Which excitation classes a density-matrix bound needs: thionitrous acid (HSNO), (8e, 8o)

The model geometry is planar Cs, with these bond lengths in Å: N–S 1.87; N–O 1.16; S–H 1.35. Angles: O–N–S 116°, H–S–N 90°. Dihedral: H–S–N–O 180°. H is the Coulomb Hamiltonian of 8 electrons in the 8 natural orbitals of a ¹A′ CASSCF/def2-SVP solution, with 12 inner orbitals (10 a′, 2 a″) kept full. This finite model is defined by its integrals in double precision, and its lower bounds say nothing about the continuum.

Orbitals (Cs labels; main atomic weights):
1 (a′): σ(N–O, S–H); S 3p 36%, H 1s 26%, O 2p 19%
2 (a′): σ(N–O, S–H); O 2p 36%, N 2p 25%, S 3p 20%
3 (a′): σ(N–S); N 2p 51%, S 3p 45%
4 (a″): π(N–O); O 2p 58%, N 2p 40%
5 (a″): π*(N–O); N 2p 55%, O 2p 40%
6 (a′): σ*(N–S); S 3p 45%, N 2p 35%
7 (a′): σ*(N–O, S–H); H 1s 24%, N 2p 20%, O 2p 17%
8 (a′): σ*(N–O, S–H); H 1s 28%, S 3p 22%, N 2p 17%

The determinant Φ with occupations |22220000⟩ lies at −527.0762 hartree. E is H's lowest singlet eigenvalue, in millihartree (mEh) from there, and −E will be called the correlation energy. If operators are sorted by whether each index is filled or empty in Φ, which classes tighten the lower bound?

Energy bounds are rounded outwards (lower ones down, upper ones up). The gaps and percentages that follow come from the printed numbers.

⟨H⟩ is linear in the one- and two-electron density matrices (the moments), so its minimum under conditions that every state obeys is a lower bound, here certified in interval arithmetic. The minimizing moments are called the optimum. With annihilators a, occupations n = a†a and their total N, ⟨B†B⟩ ≥ 0 for any linear combination B of monomials aa (D), a†a† (Q) or a†a (G). For aaa (T1) or a†aa (T2), the three-electron terms cancel in ⟨B†B + BB†⟩ ≥ 0. The moments are spin-invariant, and obey the sum rules ⟨X(N − 8)⟩ = ⟨XS_z⟩ = 0 for X = 1 or a†a.

Full CI (924 ¹A′ functions) gives a state Ψ with the leading weights |22220000⟩ 0.915, |22202000⟩ 0.029, |22020200⟩ 0.022, |11220011⟩ 0.0060, |21211010⟩ 0.0042, |21211001⟩ 0.0031 and occupations 1.978, 1.976, 1.947, 1.923, 0.077, 0.053, 0.024, 0.022. Ψ proves E ≤ −138.917 and is numerically exact, so a lower bound's gap to that is its own slack. DQG gives E ≥ −146.94 in 0.5 s, a gap of 8.023 mEh, or 5.8% of the correlation energy.

Write o for an annihilator on the filled orbitals 1, 2, 3 and 4, and v for one on the empty 5, 6, 7 and 8. The column Φ has ⟨B†B⟩, or ⟨B†B + BB†⟩, in Φ for a monomial B on distinct spin orbitals. Moments are uncertified. Barring one class of monomials from the B of DQG gives:
class | monomials | Φ | E ≥ without it | factor on the gap
oo (D) | C(8,2) = 28 | 1 | −151.42 | ×1.56
ov (D) | 8×8 = 64 | 0 | −147.93 | ×1.12
vv (D) | C(8,2) = 28 | 0 | −151.44 | ×1.56
o†o† (Q) | C(8,2) = 28 | 0 | −149.51 | ×1.32
o†v† (Q) | 8×8 = 64 | 0 | −147.31 | ×1.05
v†v† (Q) | C(8,2) = 28 | 1 | −149.51 | ×1.32
o†o (G) | 8×8 = 64 | 0 | −408 | ×33.5
o†v (G) | 8×8 = 64 | 0 | −582 | ×55.2
v†o (G) | 8×8 = 64 | 1 | −565 | ×53.1
v†v (G) | 8×8 = 64 | 0 | −453 | ×39.1

Without vv, the optimum violates D, for example on orbitals 4 [π(N–O)], 5 [π*(N–O)] and 6 [σ*(N–S)]. Take B₁ = a₄↓a₄↑, B₂ = a₅↓a₅↑ and B₃ = a₆↓a₆↑.
rounded mean of | Ψ | optimum
B₁†B₁ = n₄↑n₄↓ | 0.954 | 0.953
B₂†B₂ = n₅↑n₅↓ | 0.031 | 0.035
B₃†B₃ = n₆↑n₆↓ | 0.024 | 0.028
B₁†B₂ = a†₄↑a†₄↓a₅↓a₅↑ | −0.172 | −0.186
B₁†B₃ = a†₄↑a†₄↓a₆↓a₆↑ | −0.004 | −0.024
B₂†B₃ = a†₅↑a†₅↓a₆↓a₆↑ | 0.002 | −0.017
For B = B₁ + 4B₂ + 2B₃, the last column gives ⟨B†B⟩ = 0.953 + 16×0.035 + 4×0.028 − 8×0.186 − 4×0.024 − 16×0.017 = −0.231, against 0.186 in Ψ.

Without o†o†, the optimum violates Q, for example on orbitals 2 [σ(N–O, S–H)], 3 [σ(N–S)] and 6 [σ*(N–S)]. Take B₁ = a†₆↑a†₆↓, B₂ = a†₃↑a†₃↓ and B₃ = a†₂↑a†₂↓.
rounded mean of | Ψ | optimum
B₁†B₁ = (1−n₆↑)(1−n₆↓) = 1 − n₆↑ − n₆↓ + n₆↑n₆↓ | 0.971 | 0.970
B₂†B₂ = (1−n₃↑)(1−n₃↓) = 1 − n₃↑ − n₃↓ + n₃↑n₃↓ | 0.024 | 0.028
B₃†B₃ = (1−n₂↑)(1−n₂↓) = 1 − n₂↑ − n₂↓ + n₂↑n₂↓ | 0.004 | 0.007
B₁†B₂ = a₆↓a₆↑a†₃↑a†₃↓ = a†₃↑a†₃↓a₆↓a₆↑ | −0.151 | −0.160
B₁†B₃ = a₆↓a₆↑a†₂↑a†₂↓ = a†₂↑a†₂↓a₆↓a₆↑ | −0.006 | −0.032
B₂†B₃ = a₃↓a₃↑a†₂↑a†₂↓ = a†₂↑a†₂↓a₃↓a₃↑ | 0.001 | −0.008
For B = B₁ + 4B₂ + 4B₃, the last column gives ⟨B†B⟩ = 0.970 + 16×0.028 + 16×0.007 − 8×0.160 − 8×0.032 − 32×0.008 = −0.262, against 0.195 in Ψ.

Without o†v, the optimum violates G, for example on orbitals 3 [σ(N–S)], 4 [π(N–O)], 5 [π*(N–O)] and 6 [σ*(N–S)]. Take B₁ = a†₅↓a₄↓, B₂ = a†₄↑a₅↑ and B₃ = a†₃↑a₆↑.
rounded mean of | Ψ | optimum
B₁†B₁ = n₄↓(1−n₅↓) = n₄↓ − n₄↓n₅↓ | 0.960 | 0.894
B₂†B₂ = (1−n₄↑)n₅↑ = n₅↑ − n₄↑n₅↑ | 0.038 | 0.098
B₃†B₃ = (1−n₃↑)n₆↑ = n₆↑ − n₃↑n₆↑ | 0.025 | 0.087
B₁†B₂ = a†₄↓a₅↓a†₄↑a₅↑ = a†₄↑a†₄↓a₅↓a₅↑ | −0.172 | −0.297
B₁†B₃ = a†₄↓a₅↓a†₃↑a₆↑ = −a†₃↑a†₄↓a₆↑a₅↓ | −0.029 | −0.261
B₂†B₃ = a†₅↑a₄↑a†₃↑a₆↑ = −a†₃↑a†₅↑a₆↑a₄↑ | 0.011 | 0.002
For B = B₁ + 2B₂ + 2B₃, the last column gives ⟨B†B⟩ = 0.894 + 4×0.098 + 4×0.087 − 4×0.297 − 4×0.261 + 8×0.002 = −0.582, against 0.496 in Ψ.

Now add one three-index class to DQG. An eigenvalue is the least value of a condition's mean square over B with coefficients of norm 1, here at the DQG optimum (– if above −10⁻⁵).
class | monomials | Φ | eigenvalue | E ≥ | gap closed
ooo (T1) | C(8,3) = 56 | 1 | – | −146.94 | 0%
oov (T1) | C(8,2)×8 = 224 | 0 | −0.0050 | −143.41 | 44%
ovv (T1) | 8×C(8,2) = 224 | 0 | −0.0058 | −143.54 | 42%
vvv (T1) | C(8,3) = 56 | 1 | – | −146.94 | 0%
o†oo (T2) | 8×C(8,2) = 224 | 0 | −0.00088 | −146.92 | 0.2%
o†ov (T2) | 8×8×8 = 512 | 0 | −0.0057 | −143.82 | 39%
o†vv (T2) | 8×C(8,2) = 224 | 1 | – | −146.94 | 0%
v†oo (T2) | 8×C(8,2) = 224 | 1 | – | −146.94 | 0%
v†ov (T2) | 8×8×8 = 512 | 0 | −0.0056 | −143.16 | 47%
v†vv (T2) | 8×C(8,2) = 224 | 0 | −0.0014 | −146.89 | 0.6%

Within v†ov, the DQG optimum violates T2, for example on orbitals 3 [σ(N–S)], 4 [π(N–O)], 5 [π*(N–O)] and 6 [σ*(N–S)]. Take B₁ = a†₅↓a₆↑a₄↑ and B₂ = a†₆↓a₆↑a₃↑ (braces are anticommutators).
rounded mean of | Ψ | DQG
{B₁†, B₁} = n₄↑(1−n₅↓)n₆↑ + (1−n₄↑)n₅↓(1−n₆↑) = n₅↓ − n₄↑n₅↓ + n₄↑n₆↑ − n₅↓n₆↑ | 0.0543 | 0.0555
{B₂†, B₂} = n₃↑n₆↑(1−n₆↓) + (1−n₃↑)(1−n₆↑)n₆↓ | 0.0017 | 0.0004
{B₁†, B₂} = −[n₆↑ + (1−n₆↑)]a†₄↑a†₆↓a₅↓a₃↑ = −a†₄↑a†₆↓a₅↓a₃↑ | 0.0064 | 0.0143
In the last column the cross term's size exceeds the Cauchy–Schwarz limit √(0.0555×0.0004) = 0.0047. For B = B₁ − 3B₂, ⟨B†B + BB†⟩ = 0.0555 + 9×0.0004 − 6×0.0143 = −0.0267, against 0.0312 in Ψ. Alone, this 2×2 block gives E ≥ −146.58, closing 4.5% of the gap.

Two classes in the same B also bring their cross terms. The best six of the 21 pairs within T1 or T2:
pair | their separate shares | E ≥ | gap closed
o†ov with v†vv | 39% and 0.6% | −141.96 | 62%
o†oo with v†ov | 0.2% and 47% | −142.02 | 61%
oov with ovv | 44% and 42% | −142.24 | 59%
o†ov with v†ov | 39% and 47% | −142.26 | 58%
o†vv with v†ov | 0% and 47% | −142.42 | 56%
oov with vvv | 44% and 0% | −142.90 | 50%

Across o†ov and v†vv, the DQG optimum violates T2, for example on orbitals 3 [σ(N–S)], 4 [π(N–O)], 5 [π*(N–O)] and 6 [σ*(N–S)]. Take B₁ = a†₅↓a₆↓a₆↑ and B₂ = a†₄↑a₆↑a₃↑.
rounded mean of | Ψ | DQG
{B₁†, B₁} = (1−n₅↓)n₆↑n₆↓ + n₅↓(1−n₆↑)(1−n₆↓) = n₅↓ − n₅↓n₆↑ − n₅↓n₆↓ + n₆↑n₆↓ | 0.0585 | 0.0603
{B₂†, B₂} = n₃↑(1−n₄↑)n₆↑ + (1−n₃↑)n₄↑(1−n₆↑) | 0.0015 | −0.0003
{B₁†, B₂} = −[n₆↑ + (1−n₆↑)]a†₄↑a†₆↓a₅↓a₃↑ = −a†₄↑a†₆↓a₅↓a₃↑ | 0.0064 | 0.0143
The last column's −0.0003 for B₂ is already impossible, and the cross term makes it worse. For B = B₁ − 3B₂, ⟨B†B + BB†⟩ = 0.0603 − 9×0.0003 − 6×0.0143 = −0.0282, against 0.0336 in Ψ. Alone, this 2×2 block gives E ≥ −146.72, closing 2.7% of the gap.

Across o†oo and v†ov, the DQG optimum violates T2, for example on orbitals 3 [σ(N–S)], 4 [π(N–O)], 5 [π*(N–O)] and 6 [σ*(N–S)]. Take B₁ = a†₃↓a₄↓a₄↑ and B₂ = a†₆↑a₅↑a₄↑.
rounded mean of | Ψ | DQG
{B₁†, B₁} = (1−n₃↓)n₄↑n₄↓ + n₃↓(1−n₄↑)(1−n₄↓) = n₃↓ − n₃↓n₄↑ − n₃↓n₄↓ + n₄↑n₄↓ | 0.0542 | 0.0536
{B₂†, B₂} = n₄↑n₅↑(1−n₆↑) + (1−n₄↑)(1−n₅↑)n₆↑ | 0.0014 | 0.0012
{B₁†, B₂} = [n₄↑ + (1−n₄↑)]a†₄↓a†₆↑a₅↑a₃↓ = a†₄↓a†₆↑a₅↑a₃↓ | −0.0064 | −0.0143
In the last column the cross term's size exceeds the Cauchy–Schwarz limit √(0.0536×0.0012) = 0.0080. For B = B₁ + 3B₂, ⟨B†B + BB†⟩ = 0.0536 + 9×0.0012 − 6×0.0143 = −0.0214, against 0.0284 in Ψ. Alone, this 2×2 block gives E ≥ −146.86, closing 1.0% of the gap.

From the best pair, classes are added according to the eigenvalue that they expose at the last optimum.
added | eigenvalue | spin-adapted operators | E ≥ | gap over −E | DQG gap closed | seconds
o†ov, v†vv | −0.0085 | 280 | −141.96 | 2.2% | 62% | 0.9
v†oo | −0.0074 | 368 | −140.906 | 1.4% | 75% | 1.1
v†ov | −0.0015 | 560 | −139.919 | 0.72% | 88% | 2.5
o†oo | −0.00045 | 648 | −139.512 | 0.43% | 93% | 4.3
o†vv | −0.00010 | 736 | −139.334 | 0.30% | 95% | 5.0
ooo, oov, ovv, vvv | not calculated | 960 | −139.334 | 0.30% | 95% | 6.1

With 29% of the operators, o†ov and v†vv bring 65% of what all of T1 and T2 bring.